The order of the low levels of LiHeH⁴⁺ (line, R = 0.8 bohr)

Two electrons move in the continuum around fixed nuclei: Li, He and H lie on a line in that order, with spacing R, where R = 0.8. In atomic units Ĥ = h₁ + h₂ + 1/r₁₂, with h = −∇²/2 − 3/r_Li − 2/r_He − 1/r_H. Energies omit the nuclear repulsion, 2/0.8 + 6/0.8 + 3/1.6 = 11.875. The point group is C∞v, of whose rotations about the z axis only multiples of 45° are used to sort the states. Levels are numbered 1¹Σ⁺, 2¹Σ⁺, … in each sector. How much of their order can be proved?

Bounds are rounded outwards (lower ones down, upper ones up). Gaps come from the printed numbers.

The states of h below −0.86 are counted by the eigenvalues above 1 of its Birman–Schwinger kernel. Expanding that in 1950 Sturmians, with a bound on the rest, shows that eigenvalue number 31 is at most 0.966, so there are only 30: 10×σ + 6×π + 3×δ + φ. Gaussian orbitals |i⟩ approximate those, and 3×σ + 2×π more allow for correlation. Bounds on their residuals prove h ≥ Σ eᵢ|i⟩⟨i| − 0.86(1 − P), where P projects on all 37. These are the main ones used below, with their radius about the centre of charge, their mean inverse distance from each kind of centre (which shows where they sit) and their e:

orbital | √⟨r²⟩ | ⟨1/r_Li⟩ | ⟨1/r_He⟩ | ⟨1/r_H⟩ | e
1σ | 0.657 | 2.71 | 1.72 | 0.77 | −7.966
2σ | 0.877 | 1.56 | 1.93 | 1.28 | −5.213
1π | 1.23 | 1.00 | 1.00 | 0.70 | −3.366
3σ | 1.62 | 0.82 | 0.97 | 0.87 | −2.941
4σ | 1.7 | 0.90 | 0.78 | 0.96 | −2.458
5σ | 2.1 | 0.67 | 0.68 | 0.56 | −2.056
2π | 1.9 | 0.66 | 0.66 | 0.66 | −2.024

Without repulsion a configuration has its bare energy, the sum of its e. A state with an electron outside P is only known to lie above −7.966 − 0.86 = −8.826, a ceiling on every bound from these orbitals. Bazley's projection restores part of the repulsion: by Cauchy–Schwarz, 1/r₁₂ is at least the operator that is (Q r₁₂ Q)⁻¹ on a set Q of configurations and 0 elsewhere, so that replacement lowers every level. Here Q holds all 1369 products, and the true Ĥ in the same space gives upper bounds (34 s). Each gap is relative to the level's distance below the one-electron ion at −7.963.

level | leading configuration (uncertified) | its bare energy | lower | upper | gap
1¹Σ⁺ | (1σ)² 97% | −7.966 − 7.966 = −15.932 | −14.385 | −14.266 | 1.9%
1³Σ⁺ | 1σ 2σ 99% | −7.966 − 5.213 = −13.179 | −12.255 | −12.230 | 0.59%
2¹Σ⁺ | 1σ 2σ 94% | −7.966 − 5.213 = −13.179 | −11.829 | −11.698 | 3.5%
1³Π | 1σ 1π 98% | −7.966 − 3.366 = −11.332 | −10.506 | −10.483 | 0.91%
1¹Π | 1σ 1π 95% | −7.966 − 3.366 = −11.332 | −10.399 | −10.345 | 2.3%
2³Σ⁺ | 1σ 3σ 97% | −7.966 − 2.941 = −10.907 | −10.227 | −10.209 | 0.80%
3¹Σ⁺ | 1σ 3σ 93% | −7.966 − 2.941 = −10.907 | −10.131 | −10.078 | 2.5%
3³Σ⁺ | 1σ 4σ 96% | −7.966 − 2.458 = −10.424 | −9.788 | −9.760 | 1.6%
4¹Σ⁺ | 1σ 4σ 87% | −7.966 − 2.458 = −10.424 | −9.728 | −9.663 | 3.8%
5¹Σ⁺ | 1σ 5σ 84% | −7.966 − 2.056 = −10.022 | −9.474 | −9.437 | 2.5%
4³Σ⁺ | 1σ 5σ 94% | −7.966 − 2.056 = −10.022 | −9.469 | −9.446 | 1.6%
2³Π | 1σ 2π 95% | −7.966 − 2.024 = −9.990 | −9.416 | −9.391 | 1.8%
2¹Π | 1σ 2π 93% | −7.966 − 2.024 = −9.990 | −9.404 | −9.373 | 2.2%

The same calculation puts every other level at −9.277 or above, so exactly 5·1 + 2·2 + 4·3 + 2·6 = 33 states lie lower, counting each level's spin and spatial degeneracy. The proved order is 1¹Σ⁺ < 1³Σ⁺ < 2¹Σ⁺ < 1³Π < 1¹Π < 2³Σ⁺ < 3¹Σ⁺ < 3³Σ⁺ < 4¹Σ⁺ < {5¹Σ⁺, 4³Σ⁺} < {2³Π, 2¹Π}, with overlapping enclosures in braces.

Separate Temple–Lehmann bounds with correlated Gaussians narrow 1¹Σ⁺ to [−14.2748669, −14.2748393], 1³Σ⁺ to [−12.2317761, −12.2317111], 2¹Σ⁺ to [−11.71161, −11.71123] and 1³Π to [−10.486281, −10.485874].

Where one configuration makes up at least half of both a triplet and a singlet of the same symmetry, the best of these enclosures test Hund's rule. The means are those of the pure configuration in each spin:

configuration | levels | ⟨r₁₂⟩ | ⟨1/r₁₂⟩ | singlet − triplet | lower level
1σ 2σ | 1³Σ⁺, 2¹Σ⁺ | 1.19, 0.889 | 0.969, 1.59 | [0.5201011, 0.5205461] | triplet
1σ 1π | 1³Π, 1¹Π | 1.33, 1.20 | 0.884, 1.08 | [0.086874, 0.141281] | triplet
1σ 3σ | 2³Σ⁺, 3¹Σ⁺ | 1.65, 1.60 | 0.723, 0.887 | [0.078, 0.149] | triplet
1σ 4σ | 3³Σ⁺, 4¹Σ⁺ | 1.74, 1.72 | 0.691, 0.814 | [0.032, 0.125] | triplet
1σ 5σ | 4³Σ⁺, 5¹Σ⁺ | 2.00, 2.00 | 0.602, 0.649 | [−0.028, 0.032] | undecided
1σ 2π | 2³Π, 2¹Π | 1.89, 1.88 | 0.632, 0.667 | [−0.013, 0.043] | undecided